The transverse-field Ising model on a 14-site fragment of the triangular lattice, at Γ = 3

With Pauli matrices on 14 sites, H = C − Γ Σ Xᵢ and C = Σ J ZᵢZⱼ over 23 bonds:
J = 1 on the path 1–2–…–7, the path 8–9–…–14, 1–3, 2–4, 4–6, 5–8, 6–8, 6–9, 7–9, 7–10, 9–11, 11–13, 12–14
Bound the lowest energy E₀.

Bounds are rounded outwards (lower ones down, upper ones up), and the values g(b) are rounded down before they are summed. Errors come from the printed bounds.

C is least, −13, in 2 configurations, such as {2,3,5,6,9,10,12,13} down, which frustrates 2–3, 5–6, 6–9, 9–10, 12–13. So −13 − 14×3 = −55 ≤ E₀ ≤ −42, the energy with every X = 1. Give each site half of its bonds' energy, of size at most ½Σ|J|. Xᵢ anticommutes with that, so E₀ ≥ −2×√(3² + 1²) − 8×√(3² + 1.5²) − 2×√(3² + 2²) − 2×√(3² + 2.5²) ≥ −48.179.

No off-diagonal element is positive, so E₀ ≥ min Hψ/ψ over configurations, for any ψ > 0 (Barta). Take ψ = r^(C/2) with r = 0.8642. If flipping site i raises C by 2bᵢ, then Hψ/ψ = Σ g(bᵢ) with g(b) = −b/2 − 3×0.8642ᵇ, which is at least −3.947 at b = 5, −3.674 at 4, −3.437 at 3, −3.241 at 2, −3.093 at 1, −3 at 0, −2.972 at −1, −3.017 at −2, −3.149 at −3, −3.379 at −4, −3.724 at −5. The worst configuration at each value of C:
C | configurations | down spins of the worst | Hψ/ψ
−13 | 2 | {2,3,5,6,9,10,12,13} | 2g(4) + 2g(3) + 2g(2) + 8g(1) ≥ −45.448
−11 | 42 | {2,3,5,6,9,10,12} | g(4) + 3g(3) + 2g(2) + 6g(1) + g(0) + g(−1) ≥ −44.997
−9 | 304 | {1,4,7,8,11} | 2g(4) + 2g(3) + g(2) + 6g(1) + 2g(−1) + g(−2) ≥ −44.982
−7 | 1058 | {2,3,5,6,7,9,10,12,13} | 2g(4) + g(3) + 2g(2) + 5g(1) + 3g(−1) + g(−3) ≥ −44.797
−5 | 2062 | {2…6,9,10,12,13} | g(4) + 2g(3) + 2g(2) + 4g(1) + 4g(−1) + g(−4) ≥ −44.669
−3 | 2658 | {1,4,10,12,13} | g(4) + g(3) + 3g(2) + 4g(1) + 2g(−1) + 3g(−3) ≥ −44.597
−1 | 2734 | {1,4,7,8} | g(4) + 2g(3) + g(2) + 4g(1) + 2g(−1) + g(−2) + 2g(−3) + g(−4) ≥ −44.799
1 | 2426 | {2,3,5,12,13} | g(3) + 3g(2) + 4g(1) + g(0) + g(−1) + 3g(−3) + g(−5) ≥ −44.675
3 | 1866 | {1,4,12,13} | g(4) + 2g(2) + 4g(1) + g(0) + g(−1) + 4g(−3) + g(−5) ≥ −44.82
5 | 1374 | {1,4,12} | g(4) + g(3) + g(2) + 2g(1) + g(0) + 2g(−1) + g(−2) + 4g(−3) + g(−5) ≥ −44.819
7 | 886 | {2…10,12,13} | g(4) + 2g(2) + 2g(1) + 3g(−1) + 4g(−3) + g(−4) + g(−5) ≥ −44.957
9 | 454 | {2,3,5} | g(3) + 2g(2) + 2g(1) + g(−1) + g(−2) + 5g(−3) + g(−4) + g(−5) ≥ −44.942
11 | 282 | {1,4} | g(4) + g(2) + 2g(1) + g(−1) + g(−2) + 6g(−3) + g(−4) + g(−5) ≥ −45.087
13 | 150 | {1,12} | g(3) + g(2) + g(0) + 3g(−1) + g(−2) + 4g(−3) + g(−4) + 2g(−5) ≥ −45.034
15 | 42 | {2…13} | 2g(2) + 4g(−1) + 4g(−3) + 2g(−4) + 2g(−5) ≥ −45.172
17 | 30 | {2} | g(3) + g(0) + g(−1) + 2g(−2) + 6g(−3) + g(−4) + 2g(−5) ≥ −45.164
19 | 12 | {1} | g(2) + 2g(−1) + g(−2) + 6g(−3) + 2g(−4) + 2g(−5) ≥ −45.302
23 | 2 | {} | 2g(−2) + 8g(−3) + 2g(−4) + 2g(−5) ≥ −45.432
So Barta's bound is E₀ ≥ −45.448.

The eigenvector certifies −43.60459 ≤ E₀ ≤ −43.60458. It has mean X ≈ 0.97, and weight ≈ 0.00098 on the 2 minima of C. Optimized Barta and Rayleigh bounds, with sizes counted after symmetry, and errors from that upper end relative to the 1.60458 that it gains below −42:
  log ψ ∝ C (1 parameter): −45.438 (114%) and −43.587 (1.1%)
  a weight per bond (10 parameters, 0.1 s): −44.713 (69%) and −43.591 (0.85%)
  + ZᵢZⱼ at distance 2 (19 parameters, 0.4 s): −43.772 (10%) and −43.60413 (0.028%)
  + all ZᵢZⱼ (37 parameters, 0.8 s): −43.707 (6.4%) and −43.60444 (<0.01%)
  + any function of each bᵢ (45 parameters, 2 s): −43.629 (1.5%) and −43.60457 (<0.01%)
Minimizing ⟨H⟩ subject only to ⟨O†O⟩ ≥ 0 needs no enumeration. It gives −43.645 (2.5%; 117 moments) with O spanned by 1 and single Paulis, −43.645 (2.5%; 281 moments, 0.1 s) with bond ZZ too and −43.60496 (0.024%; 1884 moments, 4 s) with all bond strings.

The two simple lower bounds at other fields, each retuned, with wC shared out among the sites and the rest bounded by C's minimum:
Γ | w | anticommutation ≥ | r | Barta ≥ | E₀ ≤
0.25 | 0.1 | −15.92 | 0.521 | −14.29 | −13.31
1 | 0.4 | −24.68 | 0.716 | −21.02 | −18.04
10 | 1 | −142.01 | 0.9529 | −141.20 | −140.54